Fermions at fillings 1/7, 3/10 and 3/7 of the n = 3 Landau level, with dipolar repulsion

Spin-polarized fermions on the infinite plane are confined to the n = 3 Landau level, with ν particles per flux quantum. Lengths are in magnetic lengths. Parallel dipoles stand side by side in a frozen Gaussian transverse state with oscillator length 0.6. The net contact term is tuned to zero, and the rest falls as 1/r³. The pair potential is v(r) = (4/√π) ∫₀^∞ s² exp(−s²r²) ds/(1 + 0.72s²)^(3/2). The level's form factor is F = 1 − (3/2)x + (3/8)x² − (1/48)x³, with x = k². We bound ε, the least interaction energy per particle less the uniform mean field, in this projected model.

Bounds are rounded outwards: lower ones and their terms down, and upper ones (the trial states' energies) up. Gaps and percentages come from the printed numbers.

The guiding centres Rⱼ have a structure factor s = ⟨|Σⱼ exp(ik·Rⱼ)|²⟩/N ≥ 0, averaged over angles and without the mean density's peak. Write x = k² and [f] = ∫s f exp(−x/2) dx. A particle has on average aₘ = 2ν − 2(−1)ᵐ + [Lₘ] ≥ 0 partners of relative angular momentum m, with Laguerre's Lₘ(x). The statistics make aₘ = 0 for even m. With U = (1 − (3/2)x + (3/8)x² − (1/48)x³)² v̂/(4π), ε = ε₀ + [U]/2, where ε₀ = −½∫U exp(−x/2) dx = −0.15546, rounded down. Since s ≥ 0, any W ≤ U has [W] ≤ [U]. A certificate is a W whose moment the constraints bound from below. Interval arithmetic proves each inequality for all x > 0.

Those are the pair constraints. For three-fermion operators O, ⟨O†O + OO†⟩ ≥ 0 gives matrix conditions on the same unknowns. T2 is for a pair with odd m and a hole with angular momentum j about it, up to some m + j. Its diagonal is aₘ/4 + [ψ] ≥ 1, where ψ = 2(i!/(i + l)!) xˡ Lᵢ⁽ˡ⁾(x)² exp(−x/2), i = min(m, j) and l = |m − j|. T1 is for three particles, up to some total angular momentum, and starts with 3a₁ + a₃ ≥ 16 − 16/(3ν).

ν = 1/7. Use T2 for m = 3 and j = 4, with ψ = (1/2)x(4 − 6x + 2x² − (1/6)x³)² exp(−x/2).
W = 0.0569L₀ + 0.0192L₂ + 0.010075L₃ + 0.0238L₄ + 0.0199L₅ + 0.0378L₆ + 0.0122L₇ + 0.0091ψ = 0.179875 − 0.575525x + 1.214425x²/2 − 1.487275x³/6 + 1.1173x⁴/24 − 0.5029x⁵/120 + 0.1232x⁶/720 − 0.0122x⁷/5040 + 0.0091ψ ≤ U

x | 0.5 | 0.9 | 2 | 3.9 | 7 | 9.6 | 15
U | 0.0472 | 0.0013 | 0.1171 | 0.0284 | 0.4206 | 0.8579 | 4.684
W | 0.0196 | 0.0012 | 0.1020 | 0.0281 | 0.3686 | 0.8545 | 2.930

So [W] = 0.20015 − 0.35975ν + 0.0078a₃ + 0.0199a₅ + 0.0122a₇ + 0.0091(a₃/4 + [ψ] − 1), and ε ≥ −0.15546 + 0.07437 = −0.08109.

ν = 3/10.
W = 0.0356L₀ + 0.0214L₂ + 0.0012L₃ + 0.0156L₄ + 0.0077L₅ + 0.0283L₆ + 0.0065L₇ = 0.1163 − 0.3626x + 0.7566x²/2 − 0.9341x³/6 + 0.7061x⁴/24 − 0.314x⁵/120 + 0.0738x⁶/720 − 0.0065x⁷/5040 ≤ U

x | 0.5 | 0.8 | 2 | 4.9 | 7 | 10.7 | 15
U | 0.0472 | 0.0003 | 0.1171 | 0.0071 | 0.4206 | 0.5984 | 4.684
W | 0.0119 | −0.0002 | 0.0522 | 0.0069 | 0.3734 | 0.5907 | 3.947

So [W] = 0.171 − 0.2326ν + 0.0012a₃ + 0.0077a₅ + 0.0065a₇, and ε ≥ −0.15546 + 0.05061 = −0.10485.

ν = 3/7. Use T2 for m = 5 and j = 4, with ψ = (2/5)x(5 − 10x + 5x² − (5/6)x³ + (1/24)x⁴)² exp(−x/2). The optimum with pair constraints alone violates it, with a₅/4 + [ψ] = 0.580.
W = 0.0306L₀ + 0.019L₂ + 0.0131L₄ + 0.0069L₅ + 0.0265L₆ + 0.0046L₇ + 0.0072ψ = 0.1007 − 0.3161x + 0.6607x²/2 − 0.8124x³/6 + 0.6061x⁴/24 − 0.2625x⁵/120 + 0.0587x⁶/720 − 0.0046x⁷/5040 + 0.0072ψ ≤ U

x | 0.5 | 0.9 | 2 | 4.6 | 7 | 10.2 | 15
U | 0.0472 | 0.0013 | 0.1171 | 9×10⁻⁶ | 0.4206 | 0.7525 | 4.684
W | 0.0113 | 0.0009 | 0.0480 | −0.0005 | 0.3633 | 0.7479 | 4.613

So [W] = 0.1626 − 0.2014ν + 0.0051a₅ + 0.0046a₇ + 0.0072(a₅/4 + [ψ] − 1), and ε ≥ −0.15546 + 0.03814 = −0.11732.

Upper bounds come from Hartree–Fock states. Uniform occupation gives νε₀, and each density wave adds its direct energy less its exchange. Two crystals that converged poorly are left out.

State | ν = 1/7 | ν = 3/10 | ν = 3/7
uniform occupation | −0.0222 | −0.0466 | −0.0666
stripes | −0.0518 (period 6.8) | −0.0804 (period 7) | −0.0976 (period 7.2)
triangular Wigner crystal | −0.0593 | – | −0.0810
triangular crystal of 2-particle bubbles | −0.0529 | −0.0780 | −0.0804
triangular crystal of 3-particle bubbles | – | −0.0857 | −0.0934
triangular crystal of 4-particle bubbles | – | −0.0781 | −0.0971
triangular crystal of 5-particle bubbles | – | −0.0643 | −0.0942

Optimized lower bounds follow, first from the pair constraints up to a given m, and last with one group of them left out.

Constraints | ν = 1/7 | ν = 3/10 | ν = 3/7 | Time
s ≥ 0 alone | −0.1555 | −0.1555 | −0.1555 | –
m ≤ 1 | −0.1555 | −0.1555 | −0.1555 | 0.03 s
m ≤ 3 | −0.1555 | −0.1555 | −0.1555 | 0.03 s
m ≤ 5 | −0.1555 | −0.1555 | −0.1555 | 0.04 s
m ≤ 7 | −0.0807 | −0.1046 | −0.1183 | 0.09 s
m ≤ 11 | −0.0689 | −0.1015 | −0.1179 | 0.07 s
m ≤ 15 | −0.0688 | −0.1013 | −0.1178 | 0.09 s
m ≤ 19 | −0.0687 | −0.1013 | −0.1178 | 0.1 s
pairs and T1 to 15 | −0.0687 | −0.1013 | −0.1102 | 0.2 s
pairs and T2 to 4 | −0.0687 | −0.1009 | −0.1178 | 0.1 s
pairs and T2 to 10 | −0.0687 | −0.0972 | −0.1095 | 0.3 s
pairs and T1 to 15 and T2 to 16 | −0.0684 | −0.0965 | −0.1079 | 1.4 s
m ≤ 19 without the statistics' zeros | −0.0688 | −0.1015 | −0.1179 | –
m ≤ 19 without aₘ ≥ 0 | −0.1027 | −0.1124 | −0.1203 | –

With gaps relative to the best trial state's gain over uniform occupation:
At ν = 1/7, −0.0684 ≤ ε ≤ −0.0593 (25%); T1 and T2 close 3.2% of the gap that pairs leave.
At ν = 3/10, −0.0965 ≤ ε ≤ −0.0857 (28%); T1 and T2 close 31% of the gap that pairs leave.
At ν = 3/7, −0.1079 ≤ ε ≤ −0.0976 (33%); T1 and T2 close 49% of the gap that pairs leave.

The first amplitudes at the relaxations' optima are uncertified, and 0 means under 0.0005.

m | 1 | 3 | 5 | 7
pseudopotential Vₘ | 0.0533 | 0.0483 | 0.0495 | 0.0346
ν = 1/7: aₘ with pair constraints | 0.01 | 0 | 0 | 0
with T1 and T2 | 0.03 | 0 | 0 | 0
in the best trial state | 0.0008 | 0.01 | 0.10 | 0.38
ν = 3/10: aₘ with pair constraints | 1.69 | 0 | 0 | 0
with T1 and T2 | 1.42 | 0.34 | 0 | 0
in the best trial state | 1.50 | 0.54 | 0.23 | 0.62
ν = 3/7: aₘ with pair constraints | 1.98 | 1.31 | 0 | 0
with T1 and T2 | 1.79 | 1.22 | 0.75 | 0.38
in the best trial state | 1.94 | 1.10 | 1.01 | 1.26